Effective mass along ∇y from the ground state's density, in a rectangular lattice with plane group p2mm

In the infinite continuum, H = −∇² + (∇²√ρ)/√ρ has ground state √ρ, where

ρ = 1 − 0.2 C₁ + 0.6 C₂ − 0.4 C₃
C₁ = cos x
C₂ = cos y
C₃ = cos x cos y

The coordinates are the phases of the reciprocal basis vectors, in which ∇² = ∂x² + 1.5∂y². For small k along ∇y the lowest band is φ|k|². Bound φ = m/m*, which is also a mean-field condensate's superfluid fraction at this density.

Bounds are rounded outwards (lower ones down, upper ones up). Percentages come from the printed numbers.

For periodic u, the state √ρ exp(iκ(y + u)) has energy κ²J, where J = ⟨ρ|∇(y + u)|²⟩ is a mean over the cell. The best u is exact to order κ², so φ = min J/1.5. Subdivision and a term-by-term estimate prove 0.19 ≤ ρ ≤ 2.2, so φ ≥ 0.19. By Cauchy–Schwarz, any conserved current also gives a lower bound. A uniform one gives φ ≥ 1/⟨1/ρ⟩ ≥ 0.75, and straight streamlines (Leggett) the mean of each line's harmonic mean, φ ≥ 0.76. At fixed y, ρ averages to 1 + 0.6 cos y, so the best u(y) gives the harmonic mean of that, φ ≤ 0.81.

Any u has a residual r = ∇·ρ∇(y + u), and correcting it would lower J by exactly ⟨r (−∇·ρ∇)⁻¹ r⟩. Replacing ρ there by its extremes puts the minimum between J − R/0.19 and J − R/2.2, where R = ⟨r (−∇²)⁻¹ r⟩. These six waves are needed, with −∇²f = tf:

wave | t | mean square
f₁ = sin y | 1.5 | 1/2
f₂ = cos x sin y | 2.5 | 1/4
f₃ = cos 2x sin y | 5.5 | 1/4
f₄ = sin 2y | 6 | 1/2
f₅ = cos x sin 2y | 7 | 1/4
f₆ = cos 2x sin 2y | 10 | 1/4

∇y·∇C₁ = 0, ∇y·∇C₂ = −1.5 f₁ and ∇y·∇C₃ = −1.5 f₂. So u = 0 has r = −0.9 f₁ + 0.6 f₂ and R = 0.9²×(1/2)/1.5 + 0.6²×(1/4)/2.5 ≈ 0.3060, giving −0.08 ≤ φ ≤ 0.91, which gains nothing from below. Next vary u in f₁ and f₂.

−∇·(C₁∇f₁) = (3/2) f₂
−∇·(C₂∇f₁) = (3/2) f₄
−∇·(C₃∇f₁) = (3/2) f₅
−∇·(C₁∇f₂) = (3/4) f₁ + (7/4) f₃
−∇·(C₂∇f₂) = 2 f₅
−∇·(C₃∇f₂) = (3/4) f₄ + (5/4) f₆

With coefficients c₁ and c₂, J = 1.5 + 0.9 c₁ − 0.3 c₂ + 0.75 c₁² − 0.15 c₁c₂ + 0.625 c₂². Near its minimum, u = −0.58 f₁ + 0.17 f₂ has J ≈ 1.212 and
r = −0.0045 f₁ + 0.001 f₂ + 0.0595 f₃ + 0.573 f₄ − 0.552 f₅ + 0.085 f₆.
Then R ≈ 0.0386 (its largest parts being 71% from f₄, 28% from f₅ and 0.47% from f₆), so 0.67 ≤ φ ≤ 0.80. The best u has the symmetry of ∇y·∇ρ, and all such waves up to a cutoff give:

symmetrized waves in u | J/1.5 ≤ | φ ≥ | φ ≤ | width/(1 − φ) | time
2 with t ≤ 2.5 | 0.81 | 0.67 | 0.80 | 58% | 12 ms
5 with t ≤ 7 | 0.782 | 0.755 | 0.780 | 11% | 3 ms
12 with t ≤ 17.5 | 0.7762 | 0.7701 | 0.7757 | 2.5% | 0.6 ms
27 with t ≤ 41.5 | 0.77466 | 0.77428 | 0.77463 | 0.16% | 0.7 ms
60 with t ≤ 96 | 0.774561 | 0.774542 | 0.774559 | 0.0075% | 2 ms
132 with t ≤ 206.5 | 0.77455510 | 0.77455495 | 0.77455509 | 6.2×10⁻⁵% | 2 ms

So 1.29106375 ≤ m*/m ≤ 1.29106399. Second order in ρ − 1 gives 1 − 0.3060/1.5, which is provably too high, by about 9.5% of 1 − φ. Along ∇x, φ lies in [0.969, 0.970], so that direction is lighter.

Changing the modulation gives:

ρ | second order | certified φ
1 − 0.1 C₁ + 0.3 C₂ − 0.2 C₃ | 0.949 | [0.948, 0.949]
1 + 0.1 C₁ − 0.3 C₂ + 0.2 C₃ | 0.949 | [0.944, 0.945]
1 − 0.2 C₁ − 0.4 C₃ | 0.976 | [0.974, 0.975]
1 − 0.2 C₁ + 0.6 C₂ | 0.820 | [0.795, 0.796]